Weighted clusters for the spin-1/2 XY model on the J₁–J₂–J₃ honeycomb lattice, J = (1, 1, 0.3), Δ = 0

Spins 1/2 sit on the infinite J₁–J₂–J₃ honeycomb lattice. Its 2D cell has two sites (A1, A2), and A2(−1,0) is A2 shifted by (−1,0) cells. Each cell's twelve bonds form three symmetry classes:
class 1, J₁ = 1: A1–A2, A1–A2(−1,0), A1–A2(0,−1) (first neighbours, making a connected net)
class 2, J₂ = 1: A1–A1(1,0), A1–A1(0,1), A1–A1(1,−1), A2–A2(1,0), A2–A2(0,1), A2–A2(1,−1) (second neighbours, making separate nets)
class 3, J₃ = 0.3: A1–A2(1,−1), A1–A2(−1,1), A1–A2(−1,−1) (third neighbours, making separate nets)
H = Σ J (SˣᵢSˣⱼ + SʸᵢSʸⱼ + Δ SᶻᵢSᶻⱼ) counts each bond once, with Δ = 0 and ħ = 1. Bound the ground-state energy per site, e.

Bounds are rounded outwards (lower ones down, upper ones up), and a tiny safety margin can shift even round values. Gaps and percentages come from the printed numbers.

Let t₁, t₂, t₃ be the means of ⟨SˣSˣ + SʸSʸ⟩ over each class and z₁, z₂, z₃ those of ⟨SᶻSᶻ⟩ over each class. Then e = 1.5 t₁ + 3t₂ + 0.45 t₃. One bond splits by its total Sᶻ, with levels −0.5, 0.5, 0 in classes 1 and 2; −0.15, 0.15, 0 in class 3. Term by term, e ≥ −(9/2) × 0.5 − (3/2) × 0.15 = −2.4750.

Any state bounds e from above. These repeat a unit along the given cell vectors, perhaps with commuting or disjoint gates on top, so that interval arithmetic can evaluate them on the infinite lattice.
optimized unit | repeated by | e ≤
20 unentangled spins | (5,−5) (1,1) | −0.3813
20 spins with 120 commuting gates exp(−iθSᶻSᶻ), one a bond, in local axes | (5,−5) (1,1) | −0.4176
one 14-site cluster | (3,−4) (1,1) | −0.4064
one 16-site and one 4-site cluster joined by five 4-site gates | (5,−5) (1,1) | −0.4161

For Anderson's cluster bound, spread one cell's total couplings, 3 for t₁, 6 for t₂, 0.9 for t₃, 0 for z₁, 0 for z₂ and 0 for z₃, over the matching terms in a cluster, to make an operator W. Averaged over its symmetry copies, ⟨W⟩ = 2e in the ground state, so e ≥ λ/2 for its lowest eigenvalue λ. The weights can be tuned, and other terms added with weights that cancel over equivalent places, since neither changes that average. These are six of 50 clusters tried with tuned weights, each the best trade-off of bound and simplicity in its size range, except V, picked as a weaker contrast:
I, A1 with four of its twelve neighbours: A1, A2, A2(−1,0), A2(0,−1), A2(−1,−1)
II, a 5-site simplex with two of its 19 neighbours: A1, A2, A1(1,0), A2(0,−1), A2(1,−1), A2(1,0), A2(−1,0)
III, a class-2 triangle with six of its 21 neighbours: A1, A1(1,0), A1(1,−1), A2, A2(0,−1), A2(1,−1), A1(0,1), A1(0,−1), A1(2,−1)
IV, a tetrahedron with eight of its 20 neighbours: A1, A2, A1(1,−1), A2(1,−1), A1(1,0), A2(0,−1), A1(0,1), A2(−1,0), A1(0,−1), A2(1,−2), A1(2,−1), A1(−1,1)
V, a 6-site simplex with six of its 18 neighbours: A1, A2, A1(1,0), A2(0,−1), A1(1,−1), A2(1,−1), A1(0,1), A1(0,−1), A2(1,0), A2(−1,0), A1(2,−1), A2(1,−2)
VI, a square with ten of its 24 neighbours: A1, A1(1,0), A2(0,1), A2(−1,1), A2, A1(0,1), A2(1,0), A2(−1,0), A1(1,1), A1(−1,1), A2(0,−1), A1(0,2), A2(1,−1), A1(−1,2)

The table has certified lower bounds on e, with the number of free weights in brackets. The gap is from a row's best bound to the best trial state's energy, relative to that energy's magnitude, 0.4176.
cluster | sites | bonds by class | equal weights | tuned weights | added pair terms | added four-site terms | gap | seconds
I | 5 | 3+5+1 | −0.7186 | −0.6693 (6) | none free | −0.6552 (9) | 57% | <0.1
II | 7 | 6+8+2 | −0.7234 | −0.5643 (12) | none free | −0.5523 (39) | 32% | 0.2
III | 9 | 9+12+3 | −0.6055 | −0.5285 (6) | none free | −0.5246 (21) | 26% | 0.7
IV | 12 | 12+18+8 | −0.6027 | −0.5050 (70) | −0.5019 (112) | not run | 20% | 12
V | 12 | 12+18+9 | −0.5875 | −0.5212 (6) | none free | −0.5061 (40) | 21% | 4
VI | 14 | 15+24+10 | −0.5875 | −0.4832 (24) | −0.4820 (38) | not run | 15% | 11
On VI, tuned weights close 61% of the gap from −0.5875 and added pair terms 0.71%.

Number the sites of III from 1 to 9. Each row's terms share its weight evenly.
for | terms | equal weight | mean in a ground state of that W | tuned weight
t₁ | 1–4, 1–5, 2–4, 2–6, 3–5, 3–6 | 2 | 0.083 | 2.7
t₁ | 4–7, 5–8, 6–9 | 1 | −0.273 | 0.3
t₂ | 1–2, 1–3, 2–3 | 1.5 | −0.111 | 2.8
t₂ | 1–7, 1–8, 2–7, 2–9, 3–8, 3–9 | 3 | −0.163 | 2.4
t₂ | 4–5, 4–6, 5–6 | 1.5 | −0.148 | 0.8
t₃ | 1–6, 2–5, 3–4 | 0.9 | −0.254 | 0.9
z₁ | 1–4, 1–5, 2–4, 2–6, 3–5, 3–6 | 0 | 0.017 | −0.1
z₁ | 4–7, 5–8, 6–9 | 0 | −0.088 | 0.1
z₂ | 1–2, 1–3, 2–3 | 0 | −0.046 | −0.5
z₂ | 1–7, 1–8, 2–7, 2–9, 3–8, 3–9 | 0 | −0.063 | 0.7
z₂ | 4–5, 4–6, 5–6 | 0 | −0.055 | −0.2
z₃ | 1–6, 2–5, 3–4 | 0 | −0.082 | 0
Equal weights let t₁ be −0.273 on 4–7 but 0.083 on the equivalent 1–4. Tuning gives these two terms the weights 0.10 and 0.45, and both means become −0.058 in a mixture of the tuned W's lowest states. For total Sᶻ = 1/2, 3/2, 5/2, 7/2, 9/2, W's lowest levels are −1.0573, −1.0454, −0.9144, −0.5112, 0.0000. With these rounded weights, interval Cholesky factorization proves W ≥ −1.0573, so e ≥ −0.5287. The table's −0.5285 comes from a separate certificate, with the weights tuned to seven decimals.

The best lower bound is the table's entry for VI with added pair terms, whose certificate isn't printed. So −0.4820 ≤ e ≤ −0.4176, which is 0.0363 to 0.1007 below the unentangled state's −0.3813. Diagonalizing 16 sites with periods (3,−2) (1,2) gives an uncertified −0.4304.
uncertified mean | optimum of cluster VI | best trial state | difference × coefficient in e
t₁ | −0.0575 | −0.0483 | 0.0138
t₂ | −0.1365 | −0.1222 | 0.0429
t₃ | 0.0308 | 0.0477 | 0.0076
z₁ | −0.0185 | −0.0089 | 0.0000
z₂ | −0.0436 | −0.0215 | 0.0000
z₃ | 0.0096 | 0.0001 | 0.0000
The last column adds up to 0.0643, which differs from cluster VI's gap of 0.0644 owing to rounding.

Retuning cluster IV, without added terms, at other values of Δ gives these bounds, beside some of its uncertified means:
Δ | e ≥ | z₁ | z₂ | z₃
−0.6 | −0.7426 | 0.25 | 0.25 | 0.25
−0.4 | −0.4951 | 0.25 | 0.25 | 0.25
−0.2 | −0.4681 | −0.02 | −0.05 | 0.004
0.2 | −0.5455 | −0.02 | −0.06 | −0.001
0.4 | −0.5883 | −0.02 | −0.06 | 0.0003
0.8 | −0.6791 | −0.02 | −0.07 | 0.004
Used as a trial state at another Δ, the original ground state has energy e + (1.5 z₁ + 3z₂ + 0.45 z₃)(Δ), which can't be below that row's bound. Since e ≤ −0.4176, Δ = 0.8 gives 1.5 z₁ + 3z₂ + 0.45 z₃ ≥ (−0.6791 + 0.4176)/0.8 ≥ −0.327 and Δ = −0.4 gives 1.5 z₁ + 3z₂ + 0.45 z₃ ≤ (−0.4951 + 0.4176)/(−0.4) ≤ 0.194.